Classical Heisenberg spins on the rhombohedral lattice of chains, with J₁, J₂ and J₃

The infinite rhombohedral lattice of chains consists of the integer points (x, y, z) with x − y ≡ z mod 3, with metric R² = 10x² + 10xy + 10y² + z². Each site has a classical unit vector S in three dimensions, and H = Σ J Sᵢ·Sⱼ, counting each pair once, with couplings labelled by symmetry class.

class | R² | example | pairs per site
1 | 9 | (0,0,0) to (0,0,3) | 1
2 | 11 | (0,0,0) to (1,0,1) | 3
3 | 14 | (0,0,0) to (0,1,2) | 3

Bound the ground-state energy per site, E₀, for (J₁, J₂, J₃) = (−10, 2, 1), (3, −1, −2), (−10, −7, 5) and (3, −2, 1).

Lower bounds given as decimals are rounded down. Gaps come from the printed bounds.

The Luttinger–Tisza method relaxes |S| = 1 on every site to ⟨|S|²⟩ = 1 on average. The energy is then a quadratic form in Fourier modes, so E₀ ≥ min λ(k), where λ is Λ = ½ Σ J e^(ik·r), summed over the separations r. Here k·r = ux + vy + wz.
Λ = J₁ cos 3w + J₂(cos(u+w) + cos(u−v−w) + cos(v−w)) + J₃(cos(u−2w) + cos(u−v+2w) + cos(v+2w))

Symmetric points of the zone give:
k₁ = (0°, 0°, 0°): J₁ + 3J₂ + 3J₃
k₂ = (180°, 0°, 0°): J₁ − J₂ − J₃
k₃ = (−60°, 60°, 60°): J₂ − J₁ − J₃
k₄ = (120°, −120°, 60°): 3J₃ − J₁ − 3J₂

For (−10, 2, 1), in terms of each class's mean C = ⟨Sᵢ·Sⱼ⟩, the energy per site is E = −10C₁ + 6C₂ + 3C₃ ≥ −19. A squared sum of the spins a, b, c, … of a cluster is never negative, and averaging it over the cluster's symmetry images constrains these means. Brackets give the classes of its pairs. Elaborate squares can do better than simple ones, but are listed only where they match the best bound from λ.
On the triangle a (0,0,0), b (1,0,1), c (0,1,2) [ab, bc in class 2; ac in 3], L₁ = ⟨|a + b + c|²⟩ = 3 + 4C₂ + 2C₃ ≥ 0. So E + 29/2 = (3/2)L₁ + 10(1 − C₁) ≥ 0.
In floating point, λ = −1, −13, 11, 7 at the symmetric points. A numerical search suggests the line k = (q, −q, 0). Along it, with t = cos q, λ = 6t² + 6t − 13, which is least at t = −1/2, where it is −29/2. The least found is −29/2, at k = (120°, −120°, 0°).
Coplanar spins at azimuth k·r on the site at r, with k = (120°, −120°, 0°), all at polar angle 90° (as whenever none is given), have C = (1, −1/2, −1/2) and E = −29/2. So E₀ = −29/2. Relative to the size of the upper bound, the gaps were 31% (bonds) and 0 (squares). The lower bound used only ⟨|S|²⟩ = 1, so it holds for every mode. The uniform mode has eigenvalue −1, so at magnetization M, E ≥ −29/2 + (27/2)M², and a field h ≥ 27, which adds −hM, saturates the spins.

For (3, −1, −2), E = 3C₁ − 3C₂ − 6C₃ ≥ −12.
On the tetrahedron a (0,0,0), b (1,0,1), c (0,1,2), d (0,0,3) [ad in 1; ab, bc, cd in 2; ac, bd in 3], ⟨|a − b − c + d|²⟩ = 4 + 2C₁ − 2C₂ − 4C₃, so L₂ = 2 + C₁ − C₂ − 2C₃ ≥ 0. So E + 6 = 3L₂ ≥ 0.
Here λ = −6, 6, −2, −6 at the symmetric points. The least found is −6, at k₁ and k₄.
Collinear spins with k = (0°, 0°, 0°) have C = (1, 1, 1) and E = −6. So E₀ = −6. The gaps were 100% (bonds) and 0 (squares).

For (−10, −7, 5), E = −10C₁ − 21C₂ + 15C₃ ≥ −46.
On the sites of L₂, ⟨|a − b + c − d|²⟩ = 4 − 2C₁ − 6C₂ + 4C₃, so L₃ = 2 − C₁ − 3C₂ + 2C₃ ≥ 0.
On (0,0,0), (1,0,1), (0,0,3) [ac in 1; ab in 2; bc in 3], ⟨|b + 2c − a|²⟩ = 6 − 4C₁ − 2C₂ + 4C₃, so L₄ = 3 − 2C₁ − C₂ + 2C₃ ≥ 0. So E + 35/2 = (27/4)L₃ + (3/4)L₄ + (7/4)(1 − C₁) ≥ 0.
Here λ = −16, −8, −2, 46 at the symmetric points. The least found is −16, at k₁. A grid of N steps along each reciprocal period misses at most B(2π/N)²/8, where B sums bounds on Λ's second derivatives in those phases. With B = 75, the grids N = 8, 64, 8192 (refined only where needed, in interval arithmetic) each have the least λ = −16, and so prove E₀ ≥ −21.8, −16.091, −16.0001.
Collinear spins with k = (0°, 0°, 0°) have C = (1, 1, 1) and E = −16. So −16.0001 ≤ E₀ ≤ −16. The gaps were 188% (bonds), 9.4% (squares) and 0.00063% (Luttinger–Tisza, all from the grid and rounding).

For (3, −2, 1), E = 3C₁ − 6C₂ + 3C₃ ≥ −12.
On the sites of L₁, L₅ = ⟨|a − b + c|²⟩ = 3 − 4C₂ + 2C₃ ≥ 0. So E + 15/2 = (3/2)L₅ + 3(1 + C₁) ≥ 0.
Here λ = 0, 4, −6, 6 at the symmetric points. A numerical search suggests the line k = (0, 0, q). Along it, with t = cos q, λ = 12t³ + 6t² − 15t − 3, which is least at t = 1/2. The least found is −15/2, at k = (0°, 0°, 60°).
Coplanar spins with k = (0°, 0°, 60°) have C = (−1, 1/2, −1/2) and E = −15/2. So E₀ = −15/2. The gaps were 60% (bonds) and 0 (squares).